A stack of four layers of electrons and holes

Fermions with the Coulomb interaction fill parallel planes, each with density 1/(πr_s²) and a neutralizing background in that plane, with no tunnelling. In Hartree units, we bound the ground-state energy per particle, ε, for d = 10, 20 and 50.

Layer | Height z | Charge | r_s | Flavours | Principal masses
1 | 0 | −1 | 15 | 1 | 1
2 | d | 1 | 15 | 2 | 1
3 | 2d | 1 | 20 | 2 | 1, 2
4 | 3d | −1 | 30 | 2 | 2

Bounds on ε are rounded outwards (lower ones down, upper ones up). Gaps and the trial's gain come from the printed numbers.

A layer with ν flavours has kinetic energy at least t = 1/(ν m r_s²), and its Fermi sea has the exchange energy −8/(3π√ν r_s), with m the masses' geometric mean and exchange reduced by the ellipse. From above, each layer is independently a sea, a polarized sea or a crystal (a polarized determinant of Gaussians on a triangular lattice). Let x be its share of the particles.

Layer | Share x | t | Exchange | Best state | Kinetic | Potential
1 | 16/45 | 0.00444 | −0.0566 | crystal | 0.00890 | −0.06627
2 | 16/45 | 0.00222 | −0.0400 | crystal | 0.00890 | −0.06627
3 | 9/45 | 0.000884 | −0.0298 | crystal | 0.00444 | −0.05065
4 | 4/45 | 0.000278 | −0.0200 | crystal | 0.00212 | −0.03502
So Σxt = 0.00257 and ε ≤ −0.0529.

From below (Onsager, Lieb–Narnhofer), smear each charge of layer i, and its background, over a ball of radius Rᵢ, and let zᵢⱼ be the layers' distances. By Newton's theorem that can only lower repulsion, and leaves attraction alone if Rᵢ + Rⱼ ≤ zᵢⱼ. The smeared energy is positive, once the self-energies 3x/(5R) are added. A sheet's potential is −2πn|z|, so unsmearing the backgrounds costs xᵢ⟨|zᵢⱼ + h − h′| − zᵢⱼ⟩/r_s,j² for each ordered pair of layers, h and h′ being heights in their balls. Within a layer that's 18xR/(35r_s²). For hollow shells 3/5 and 18/35 become 1/2 and 2/3.

d = 10 | 1 | 2 | 3 | 4
R | 5 | 5 | 5.9 | 4.1
R/r_s | 0.33 | 0.33 | 0.30 | 0.14
self-energy | 0.04267 | 0.04267 | 0.02034 | 0.01301
own background | 0.00406 | 0.00406 | 0.00152 | 0.00021
Opposite charges about touch for 1–2 (5 + 5 ≤ 10) and 3–4 (5.9 + 4.1 ≤ 10). The overlap 2–3 costs less than 0.00001. So ε ≥ 0.00257 − 0.11869 − 0.00985 − 0.00001, which certifies −0.1260.

d = 20 | 1 | 2 | 3 | 4
R | 10 | 10 | 11.4 | 8.6
R/r_s | 0.67 | 0.67 | 0.57 | 0.29
self-energy | 0.02133 | 0.02133 | 0.01053 | 0.00620
own background | 0.00813 | 0.00813 | 0.00293 | 0.00044
Opposite charges about touch for 1–2 (10 + 10 ≤ 20) and 3–4 (11.4 + 8.6 ≤ 20). The overlap 2–3 costs less than 0.00001. So ε ≥ 0.00257 − 0.05939 − 0.01963 − 0.00001, which certifies −0.0765.

d = 50 | 1 | 2 | 3 | 4
R | 16.2 | 16.2 | 21.1 | 28.9
R/r_s | 1.1 | 1.1 | 1.1 | 0.96
self-energy | 0.01317 | 0.01317 | 0.00569 | 0.00185
own background | 0.01317 | 0.01317 | 0.00543 | 0.00147
Opposite charges about touch for 3–4 (21.1 + 28.9 ≤ 50). No two layers' balls overlap. So ε ≥ 0.00257 − 0.03388 − 0.03324, which certifies −0.0646.

ε ≥ | d = 10 | d = 20 | d = 50
equal shells | −0.1100 (R = 5) | −0.0725 (R = 10) | −0.0683 (R = 14.1)
unequal shells | −0.1092 | −0.0724 | −0.0672
unequal balls | −0.1260 | −0.0765 | −0.0646
best gap/0.0555, the trial's gain over Σxt | 101% | 35% | 21%